Density-matrix bounds for FSO⁺ as O–S–F bends, (6e, 6o)

The model geometry is Cs, with these bond lengths in Å: S–O 1.41; S–F 1.54. Angle: F–S–O 111°. From there the angle O–S–F is set to θ = 90°, 105°, 120°, 135°, 150° and 165°. At each point H is the Coulomb Hamiltonian of 6 electrons in the 6 natural orbitals of a ¹A′ CASSCF/cc-pVDZ solution, with 13 inner orbitals (11 a′, 2 a″) kept full. This finite model is defined by its integrals in double precision, and its lower bounds say nothing about the continuum.

Orbitals at 105° (Cs labels; main atomic weights):
1 (a′): σ(S–F); F 2p 56%, S 3p 28%
2 (a′): σ(S–O); O 2p 55%, S 3p 24%
3 (a″): π(S–O); O 2p 60%, S 3p 36%
4 (a″): π*(S–O); S 3p 53%, O 2p 39%
5 (a′): σ*(S–O, S–F); S 3p 37%, O 2p 17%, S 3s 16%, non-valence 13%
6 (a′): σ*(S–O, S–F); S 3p 50%, F 2p 11%, non-valence 22%

E(θ) is H's lowest singlet eigenvalue, in millihartree (mEh) from −571.393 hartree. The correlation energy will mean its depth below the restricted Hartree–Fock solution of H that is reached from Φ, the closed-shell determinant of these orbitals with most weight in that state. How do the lower bounds hold up along this path, and do MP2 or coupled cluster fall below them?

Energy bounds are rounded outwards (lower ones down, upper ones up), and MP2, CCSD and CCSD(T) energies towards E. The bounds' gaps, and the percentages that follow, come from the printed numbers.

⟨H⟩ is linear in the one- and two-electron density matrices (the moments), so its minimum under conditions that every state obeys is a lower bound, here certified in interval arithmetic. The minimizing moments are called the optimum. With annihilators a, occupations n = a†a and their total N, ⟨B†B⟩ ≥ 0 for any linear combination B of monomials aa (D), a†a† (Q) or a†a (G). For aaa (T1) or a†aa (T2), the three-electron terms cancel in ⟨B†B + BB†⟩ ≥ 0. The moments are spin-invariant, and obey the sum rules ⟨X(N − 6)⟩ = ⟨XS_z⟩ = 0 for X = 1 or a†a.

Full CI gives the trial state Ψ (¹A′), which is numerically exact, so the gaps below are the lower bounds' own slack.
θ | natural occupations | weight of Φ | correlation energy | E ≤
90° | 1.97 1.97 1.91 0.09 0.03 0.02 | 0.93 | 110 | −83.538
105° | 1.98 1.97 1.91 0.09 0.03 0.02 | 0.93 | 106 | −106.792
120° | 1.98 1.96 1.92 0.08 0.04 0.01 | 0.93 | 109 | −103.384
135° | 1.98 1.95 1.92 0.08 0.06 0.01 | 0.93 | 115 | −81.759
150° | 1.97 1.94 1.92 0.08 0.07 0.01 | 0.92 | 122 | −46.567
165° | 1.98 1.92 1.91 0.09 0.09 0.01 | 0.91 | 127 | −5.709

Lower bounds, with each gap as a share of the correlation energy:
θ | DQ | DQG | DQG+T1 | DQG+T1+T2
90° | −308 (204%) | −86.73 (2.9%) | −85.082 (1.4%) | −83.747 (0.19%)
105° | −310 (192%) | −109.62 (2.7%) | −108.055 (1.2%) | −106.910 (0.11%)
120° | −325 (203%) | −107.22 (3.5%) | −105.200 (1.7%) | −103.670 (0.26%)
135° | −334 (219%) | −86.40 (4.0%) | −84.13 (2.1%) | −82.271 (0.45%)
150° | −327 (230%) | −51.93 (4.4%) | −49.52 (2.4%) | −47.398 (0.68%)
165° | −309 (239%) | −11.53 (4.6%) | −9.21 (2.8%) | −6.914 (0.95%)
mean seconds | 0.05 | 0.08 | 0.2 | 0.6

Next is the DQG optimum, uncertified. An eigenvalue is the least value of a condition's mean square over B with coefficients of norm 1 (– if above −10⁻⁵).
θ | DQG gap | largest difference from Ψ's occupations | T1 eigenvalue | T2 eigenvalue | gap closed by T1
90° | 3.192 | 0.0072 | −0.0031 | −0.0050 | 52%
105° | 2.828 | 0.0064 | −0.0028 | −0.0042 | 55%
120° | 3.836 | 0.0081 | −0.0050 | −0.0078 | 53%
135° | 4.641 | 0.0098 | −0.0063 | −0.010 | 49%
150° | 5.363 | 0.011 | −0.0074 | −0.012 | 45%
165° | 5.821 | 0.011 | −0.0067 | −0.012 | 40%

At 105°, Ψ has the leading weights |222000⟩ 0.933, |220200⟩ 0.035, |211110⟩ 0.0080 (digits are occupations of that point's natural orbitals, in order). The DQG optimum violates T1, for example on orbitals 1 [σ(S–F)], 3 [π(S–O)] and 4 [π*(S–O)]. For B = a₄↑a₃↑a₁↑ (braces are anticommutators), {B†, B} = n₁↑n₃↑n₄↑ + (1−n₁↑)(1−n₃↑)(1−n₄↑) = 1 − n₁↑ − n₃↑ − n₄↑ + n₁↑n₃↑ + n₁↑n₄↑ + n₃↑n₄↑ has the mean 0.0005 in Ψ, but −0.0006 in that optimum. Alone, this inequality gains next to nothing.

That optimum also violates T2, for example on orbitals 2 [σ(S–O)], 3 [π(S–O)] and 4 [π*(S–O)]. Take B₁ = a†₂↓a₄↓a₃↑ and B₂ = a†₂↑a₄↑a₃↑.
rounded mean of | Ψ | DQG
{B₁†, B₁} = (1−n₂↓)n₃↑n₄↓ + n₂↓(1−n₃↑)(1−n₄↓) = n₂↓ − n₂↓n₃↑ − n₂↓n₄↓ + n₃↑n₄↓ | 0.0049 | 0.0034
{B₂†, B₂} = (1−n₂↑)n₃↑n₄↑ + n₂↑(1−n₃↑)(1−n₄↑) | 0.0012 | 0.0004
{B₁†, B₂} = −[n₃↑ + (1−n₃↑)]a†₂↑a†₄↓a₄↑a₂↓ = −a†₂↑a†₄↓a₄↑a₂↓ | −0.0016 | −0.0020
In the last column the cross term's size exceeds the Cauchy–Schwarz limit √(0.0034×0.0004) = 0.0012. For B = B₁ + 2B₂, ⟨B†B + BB†⟩ = 0.0034 + 4×0.0004 − 4×0.0020 = −0.0030, against 0.0033 in Ψ. Alone, this 2×2 block gains next to nothing.

At 165°, where the DQG gap is largest in mEh, Ψ has the leading weights |222000⟩ 0.909, |211110⟩ 0.026, |220020⟩ 0.025. The DQG optimum violates T1, for example on orbitals 2 [in-plane π(S–O)], 3 [π(S–O)], 4 [in-plane π*(S–O, S–F)] and 5 [π*(S–O)]. Take B₁ = a₄↑a₃↓a₃↑ and B₂ = a₅↓a₃↑a₂↑.
rounded mean of | Ψ | DQG
{B₁†, B₁} = n₃↑n₃↓n₄↑ + (1−n₃↑)(1−n₃↓)(1−n₄↑) = 1 − n₃↑ − n₃↓ − n₄↑ + n₃↑n₃↓ + n₃↑n₄↑ + n₃↓n₄↑ | 0.0528 | 0.0544
{B₂†, B₂} = n₂↑n₃↑n₅↓ + (1−n₂↑)(1−n₃↑)(1−n₅↓) | 0.0073 | 0.0061
{B₁†, B₂} = −[n₃↑ + (1−n₃↑)]a†₃↓a†₄↑a₅↓a₂↑ = −a†₃↓a†₄↑a₅↓a₂↑ | 0.0179 | 0.0215
In the last column the cross term's size exceeds the Cauchy–Schwarz limit √(0.0544×0.0061) = 0.0182. For B = B₁ − 2B₂, ⟨B†B + BB†⟩ = 0.0544 + 4×0.0061 − 4×0.0215 = −0.0072, against 0.0104 in Ψ. Alone, this 2×2 block gives E ≥ −11.34, closing 3.3% of the gap.

That optimum also violates T2, for example on orbitals 3 [π(S–O)], 4 [in-plane π*(S–O, S–F)] and 5 [π*(S–O)]. Take B₁ = a†₄↓a₅↑a₃↓ and B₂ = a†₄↑a₅↑a₃↑.
rounded mean of | Ψ | DQG
{B₁†, B₁} = n₃↓(1−n₄↓)n₅↑ + (1−n₃↓)n₄↓(1−n₅↑) = n₄↓ − n₃↓n₄↓ + n₃↓n₅↑ − n₄↓n₅↑ | 0.0084 | 0.0053
{B₂†, B₂} = n₃↑(1−n₄↑)n₅↑ + (1−n₃↑)n₄↑(1−n₅↑) | 0.0036 | 0.0013
{B₁†, B₂} = −[n₅↑ + (1−n₅↑)]a†₃↓a†₄↑a₄↓a₃↑ = −a†₃↓a†₄↑a₄↓a₃↑ | −0.0041 | −0.0060
In the last column the cross term's size exceeds the Cauchy–Schwarz limit √(0.0053×0.0013) = 0.0026. For B = B₁ + B₂, ⟨B†B + BB†⟩ = 0.0053 + 0.0013 − 2×0.0060 = −0.0054, against 0.0038 in Ψ. Alone, this 2×2 block gives E ≥ −11.40, closing 2.2% of the gap.

MP2, CCSD (iterated from the CISD amplitudes) and CCSD(T) are floating-point values for the same H, on the restricted Hartree–Fock solution that Φ relaxes to.
θ | HOMO–LUMO gap (hartree) | MP2 | CCSD | CCSD(T)
90° | 0.69 | −62.2 | −82.86 | −82.95
105° | 0.71 | −85.5 | −106.26 | −106.31
120° | 0.73 | −82.1 | −102.30 | −102.77
135° | 0.74 | −60.8 | −80.10 | −80.94
150° | 0.74 | −25.9 | −44.4 | −45.51
165° | 0.73 | 13.6 | −3.0 | −4.35
All the values shown lie above the upper bounds, and so above E.

One point's lower bound and another's upper bound enclose E(165°) − E(105°), which the trial energies put at 101.083.
conditions | at least | at most | width over that
DQG | −11.53 − (−106.792) = 95.262 | −5.709 − (−109.62) = 103.911 | 8.6%
DQG+T1 | −9.21 − (−106.792) = 97.582 | −5.709 − (−108.055) = 102.346 | 4.7%
DQG+T1+T2 | −6.914 − (−106.792) = 99.878 | −5.709 − (−106.910) = 101.201 | 1.3%
DQG+T1 proves that 105° is the lowest of these points in this orbital space, whereas DQG cannot rule out 120°.